A spin-4 Bose gas with collision energies 2, 5, 0, 3, 6: bounds for all particle numbers

N bosons of spin f = 4 share one spatial mode, so each has 9 states. With n_F the number of pairs of total spin F = 0, 2, 4, 6, 8,
H = 2 n₀ + 5 n₂ + 3 n₆ + 6 n₈.
Bound the ground-state energy E_N for every N, and the energy per pair e = lim 2E_N/N².

Bounds are rounded outwards (lower ones down, upper ones up). Pair fractions are rounded to sum to 1.

The energy per pair is linear in the fractions x_F of pairs with each F, and any condensate bounds it from above. In one Zeeman state the x_F are squared Clebsch–Gordan coefficients, and the energies are about 6 for |4⟩, 4.6 for |3⟩, 3.348 for |2⟩, 4.068 for |1⟩ and 3.834 for |0⟩. The lowest has x = (0, 0, 45/143, 14/55, 28/65). Among all superpositions of two Zeeman states, the following have the two lowest interior minima. The state √p |4⟩ + √(1 − p) |−2⟩ has 6 p² + (2394/715) (1 − p)² + (1180/429) p(1 − p), which is at most 2.759 at p = 0.299. The state √p |3⟩ + √(1 − p) |−3⟩ has (23/5) p² + (23/5) (1 − p)² + (2226/715) p(1 − p), which is 2201/715 ≤ 3.079 at p = 1/2. Varying all 9 amplitudes gives e ≤ 2.718, with x ≈ (0, 0.0462, 0.4262, 0.2263, 0.3013).

For k = 1, …, 8, the rank-k multipole's square, N + 2 Σ R_k(F) n_F with the 6j symbol R_k(F) = 9{4 4 F; 4 4 k}, isn't negative. So G_k = Σ R_k(F) x_F ≥ −1/(N − 1), which tends to 0. Minimizing over the x_F under such conditions bounds e from below. Start from e ≥ 0 at x₄ = 1, and each time impose the violated one that gains most. Bounds come from the unrounded minima.
1. G₁ = (−20 x₀ − 17 x₂ − 10 x₄ + x₆ + 16 x₈)/20 is −0.5 there. Imposing G₁ ≥ 0 gives e ≥ 2.307, at x₄ = 8/13 and x₈ = 5/13. In its place, G₅ (which was −0.29) would give 1.223, G₄ (which was −0.23) would give 0.378 and G₂ (which was −0.15) would give 0.259.
2. G₅ = (−572 x₀ + 247 x₂ − 166 x₄ + 241 x₆ + 16 x₈)/572 is −0.168 there. Imposing G₅ ≥ 0 gives e ≥ 2.441, at x₄ = 64/143, x₆ = 16/55 and x₈ = 17/65. In its place, G₄ (which was −0.11) would give 2.415.
3. G₂ = (1540 x₀ + 883 x₂ − 230 x₄ − 791 x₆ + 784 x₈)/1540 is −0.0831 there. Imposing G₂ ≥ 0 gives e ≥ 2.717, at x₂ ≈ 0.046, x₄ ≈ 0.426, x₆ ≈ 0.226 and x₈ ≈ 0.302.
All 8 now hold. As Σ x_F = 1,
2 x₀ + 5 x₂ + 3 x₆ + 6 x₈ = 122414/45045 + (424/231) G₁ + (472/105) G₅ + (388/117) G₂ + (11496/5005) x₀,
so for every N, (122414/45045) N(N − 1) − (434548/45045) N ≤ 2E_N ≤ 2.718 N(N − 1).

Before rounding, the two sides agree within 10⁻⁵, so no condensate beats the best one found by more than that, while the mean over all pair states is 56/15. Unrounded, the best condensate has G₁ ≈ 0, G₂ ≈ 0, G₃ ≈ 0.23, G₄ ≈ 0.0047, G₅ ≈ 0, G₆ ≈ 0.18, G₇ ≈ 0.19, G₈ ≈ 0.067.

At finite N, the bounds on E_N are:
N | ≥ (same certificate) | ≥ (linear program at this N) | ≤ (diagonalization) | ≤ (condensate)
6 | 11.8 | 20.9 | 24.9 | 40.8
8 | 37.5 | 47.4 | 57.9 | 76.2
9 | 54.4 | 64.4 | 74.6 | 97.9
12 | 121.4 | 129.8 | 149.1 | 179.4
16 | 248.9 | 251.2 | 289.1 | 326.2